Ground-state bootstrap of a Kerr oscillator with two- and four-photon driving

A bosonic mode a has, with no cut-off on the number of quanta,
  H = a†²a² − 3(a†² + a²) − 0.1(a†⁴ + a⁴).
Bound its lowest eigenvalue E₀ on both sides.

Bounds, including derived ones, are rounded outwards (lower ones down, upper ones up). Widths and growth factors come from the printed numbers, and keep two significant digits.

Means are taken in a ground state, averaged over a → −a and complex conjugation, so they are real. The equation of motion is
  [a, H] = −0.4a†³ + 2a†a² − 6a†
For y(m, n) = ⟨a†ᵐaⁿ⟩, stationarity is the recursion
  0.4n y(m + 3, n − 1) + 2(m − n) y(m + 1, n + 1) − 0.4m y(m − 1, n + 3) + 0.6n(n − 1) y(m + 2, n − 2) + 6n y(m + 1, n − 1) + (m − n)(m + n − 1) y(m, n) − 6m y(m − 1, n + 1) − 0.6m(m − 1) y(m − 2, n + 2) + 0.4n(n − 2)(n − 1) y(m + 1, n − 3) + 3n(n − 1) y(m, n − 2) − 3m(m − 1) y(m − 2, n) − 0.4m(m − 2)(m − 1) y(m − 3, n + 1) + 0.1n(n − 3)(n − 2)(n − 1) y(m, n − 4) − 0.1m(m − 3)(m − 2)(m − 1) y(m − 4, n) = 0
Some of its first cases, as ⟨[O, H]⟩ = 0, are
  O = a²: 3.2⟨a†a³⟩ + 0.8⟨a²⟩ − 12⟨a†a⟩ − 6 = 0
  O = a†a³: 0.4⟨a⁶⟩ + 2.8⟨a†²a⁴⟩ + 6⟨a⁴⟩ + 2.4⟨a†a³⟩ − 18⟨a†²a²⟩ − 2.4⟨a²⟩ − 18⟨a†a⟩ = 0
  O = a⁴: 8⟨a†a⁵⟩ − 1.6⟨a†³a³⟩ + 12⟨a⁴⟩ − 24⟨a†a³⟩ − 7.2⟨a†²a²⟩ − 36⟨a²⟩ − 9.6⟨a†a⟩ − 2.4 = 0
  O = a†a⁵: 0.4⟨a⁸⟩ + 8⟨a†²a⁶⟩ − 2⟨a†⁴a⁴⟩ + 6⟨a⁶⟩ + 20⟨a†a⁵⟩ − 30⟨a†²a⁴⟩ − 12⟨a†³a³⟩ − 60⟨a†a³⟩ − 24⟨a†²a²⟩ − 12⟨a†a⟩ = 0
No operator lowers the ground energy, so ⟨O†[H, O]⟩ ≥ 0:
  O = a: 0.4⟨a⁴⟩ − 2⟨a†²a²⟩ + 6⟨a²⟩ ≥ 0
  O = a†: −0.4⟨a⁴⟩ + 2⟨a†²a²⟩ − 6⟨a²⟩ + 4⟨a†a⟩ ≥ 0
  O = a†a: 1.6⟨a⁴⟩ + 12⟨a²⟩ ≥ 0
  O = a²: 0.8⟨a†a⁵⟩ − 4⟨a†³a³⟩ + 1.2⟨a⁴⟩ + 12⟨a†a³⟩ − 2⟨a†²a²⟩ + 6⟨a²⟩ ≥ 0
  O = a†²: −0.8⟨a†a⁵⟩ + 4⟨a†³a³⟩ − 2.8⟨a⁴⟩ − 12⟨a†a³⟩ + 26⟨a†²a²⟩ − 30⟨a²⟩ + 32⟨a†a⟩ + 4 ≥ 0

By themselves, squares O†O with O above degree 2 add nothing, since their leading terms can't cancel. They count in the rows that impose both ⟨O†O⟩ ≥ 0 and ⟨O†[H, O]⟩ ≥ 0. The table has the least and greatest ⟨H⟩ that the constraints allow, for all O up to a degree, from exactly checked semidefinite duals. The width between them is relative to 0.169, the best upper bound's gain over the best coherent state, whose energy is about −11.25.

constraints | free moments | lower | upper | width | seconds
squares only | 5 | −11.4214 | none | — | 0.02
both, degree 2 | 6 | −11.4214 | −5.741 | 34 | 0.04
both, degree 3 | 8 | −11.4213 | −11.41892 | 0.014 | 0.07
both, degree 4 | 10 | −11.4193135 | −11.41900 | 0.0019 | 0.09
both, degree 5 | 12 | −11.419312204 | −11.41905 | 0.0016 | 0.2
both, degree 6 | 14 | −11.419312204 | −11.41931187 | 2.0×10⁻⁶ | 0.3

A trial state with 70 oscillator states gives E₀ ≤ −11.419312203. With constraints left out at degree 3, each bound's distance from the opposite end of the best interval, [−11.419312204, −11.419312203], grows by the factor in brackets:

restriction | lower | upper
O above degree 2 only annihilates | −11.4214 (×1.1) | −10.312 (×2800)
O above degree 2 has at most one creation operator | −11.4214 (×1.1) | −10.993 (×1100)
⟨O†[H, O]⟩ ≥ 0 only to degree 2, stationarity kept | −11.4213 (×1.0) | −11.41845 (×2.2)
⟨O†O⟩ only to degree 2 | −11.4214 (×1.1) | −9.058 (×6000)

With ⟨H⟩ at most the trial state's energy, the constraints bound other means, beside uncertified values.

mean of | certified at degree 3 | an optimum with squares only
a†a | [3.702, 3.751] | 3.75
a†²a² | [14.414, 14.425] | 14.42
a†² + a² | [7.5474, 7.5509] | 7.55

The best coherent state, rounded to a = 1.9, gives E₀ ≤ −11.234. The ratio ⟨a†²a²⟩/⟨a†a⟩² is in [1.024, 1.053], so the quanta are bunched. The variance of i(a† − a) is in [0.85, 0.96], below the vacuum's 1.